The one-dimensional soft-Coulomb model of [H–He–H–H]⁺

Four electrons on a continuous line repel by w(r) = 1/√(r² + 0.5625), in atomic units. Fixed nuclei of charges 1, 2, 1 and 1 at x = −3, −1, 1 and 3 attract each with v(x) = −1/√((x + 3)² + 0.5625) − 2/√((x + 1)² + 0.5625) − 1/√((x − 1)² + 0.5625) − 1/√((x − 3)² + 0.5625). E is the lowest singlet, and E′ the second singlet. Nuclear repulsion is not included.

Bounds, including those on v, orbital energies and Onsager's cost, are rounded outwards (lower ones down, upper ones up). Gaps and the percentage recovered come from the printed numbers.

Cutting the line at ±12 with Neumann conditions can only lower E, and v ≥ −0.436 outside. With one, two, three or four electrons out there, their repulsion dropped and the rest bounded as below, the energy is at least −7.163 − 0.436 = −7.599, −5.557 − 2 × 0.436 = −6.429, −3.196 − 3 × 0.436 = −4.504 or −4 × 0.436 = −1.744. So a lower bound for |x| < 12 holds on the whole line, up to −7.599.

At the nuclei, v(−3) = −4/3 − 2/√4.5625 − 1/√16.5625 − 1/√36.5625 = −2.681, v(−1) = −1/√4.5625 − 8/3 − 1/√4.5625 − 1/√16.5625 = −3.849, v(1) = −1/√16.5625 − 2/√4.5625 − 4/3 − 1/√4.5625 = −2.984 and v(3) = −1/√36.5625 − 2/√16.5625 − 1/√4.5625 − 4/3 = −2.458. Inside the cuts, orbitals 1 to 4 have energies of at least −3.196, −2.537, −2.152, −1.795. Dropping w gives E ≥ −2 × 3.196 − 2 × 2.537 = −11.466.

Onsager: w is positive definite, so the four electrons with countercharges 0.8, 1.3, 0.9 and 0.7 at −3, −1, 1 and 3 have energy ≥ 0, self-terms included. In place of their repulsion, v becomes −0.2/√((x + 3)² + 0.5625) − 0.7/√((x + 1)² + 0.5625) − 0.1/√((x − 1)² + 0.5625) − 0.3/√((x − 3)² + 0.5625), at a cost of ½(4 + 0.8² + 1.3² + 0.9² + 0.7²)w(0) + 2.84w(2) + 1.63w(4) + 0.56w(6) ≤ 6.910. The new levels inside the cuts give E ≥ −2 × 0.801 − 2 × 0.487 − 6.910 = −9.486, recovering 61% of w's effect (about 3.27).

A preliminary trial state gives E ≤ −8.19. Bazley's inequality w ≥ P[P(w + c)⁻¹P]⁻¹P − c holds for any projection P and shift c > 0. If P keeps the orbital products with energy under the cutoff −8.19 + 6c, all others stay at or above −8.19, and a finite matrix gives the bound. Projected singly, the pairs in the orbitals (1,1,2,2), even or odd under exchange, would trade means for harmonic means:
pair | number | ⟨w⟩ | 1/⟨1/(w + 0.1)⟩ − 0.1
(1,1) even | 1 | 0.913 | 0.802
(1,2) odd | 3 | 0.610 − 0.121 ≈ 0.489 | 0.431
(1,2) even | 1 | 0.610 + 0.121 ≈ 0.731 | 0.592
(2,2) even | 1 | 0.666 | 0.488
First order is about −11.466 + 0.913 + 3 × 0.489 + 0.731 + 0.666 ≈ −7.689. The cutoff −7.59 keeps 173 singlets and gives −8.215. The best trial state's main configurations in the first eight orbitals have these uncertified weights.
orbitals | energy | in that matrix's lowest state | in the best trial state
(1,1,2,2) | −2 × 3.196 − 2 × 2.537 = −11.466 | 0.4954 | 0.4869
(1,1,2,4) | −2 × 3.196 − 2.537 − 1.795 = −10.724 | 0.2793 | 0.2791
(1,2,2,3) | −3.196 − 2 × 2.537 − 2.152 = −10.422 | 0.0610 | 0.0634
(1,1,2,3) | −2 × 3.196 − 2.537 − 2.152 = −11.081 | 0.0494 | 0.0491
(1,1,3,3) | −2 × 3.196 − 2 × 2.152 = −10.696 | 0.0486 | 0.0481
(1,2,3,3) | −3.196 − 2.537 − 2 × 2.152 = −10.037 | 0.0110 | 0.0119
(1,2,3,4) | −3.196 − 2.537 − 2.152 − 1.795 = −9.680 | 0.0087 | 0.0097
all others | – | 0.0466 | 0.0518

Rayleigh–Ritz with walls at ±12 gives upper bounds, and gaps are relative to w's effect, 3.27.
c | cutoff | Neumann states | lower | upper | gap | time
0.1 | −7.59 | 173 | −8.215 | −8.192 | 0.70% | 0.12 s
0.3 | −6.39 | 514 | −8.2040 | −8.1948 | 0.28% | 0.28 s
0.5 | −5.19 | 1258 | −8.2002 | −8.1956 | 0.14% | 1.2 s
So −8.2002 ≤ E ≤ −8.1956. The trial state has ⟨Σw⟩ ≈ 2.80 and largest natural occupations 1.970, 1.800, 0.189, 0.032, with 0.789, 1.457, 0.957 and 0.797 electrons nearest to x = −3, −1, 1 and 3.

The same method encloses the other state.
state | bound without w (inside the cuts) | main orbitals and weight | lower | upper | minus E
second singlet | −11.081 | (1,1,2,3), 34% | −7.9050 | −7.8995 | [0.2906, 0.3007]

Moving the four nuclei gives:
spacings | nuclear repulsion | that plus E | E′ − E
1, 1, 1 | 5w(1) + 3w(2) + w(3) = 5.7279 | [−4.5831, −4.5746] | [0.6125, 0.6370]
1.5, 1.5, 1.5 | 5w(1.5) + 3w(3) + w(4.5) = 4.1708 | [−4.963, −4.950] | [0.452, 0.478]
2, 2, 2 | 5w(2) + 3w(4) + w(6) = 3.24336 | [−4.9569, −4.9522] | [0.2906, 0.3007]
2.5, 2.5, 2.5 | 5w(2.5) + 3w(5) + w(7.5) = 2.6417 | [−4.875, −4.861] | [0.160, 0.189]
3.5, 3.5, 3.5 | 5w(3.5) + 3w(7) + w(10.5) = 1.9180 | [−4.719, −4.705] | [0.052, 0.084]
So along this path the total has a local minimum between (1, 1, 1) and (2.5, 2.5, 2.5).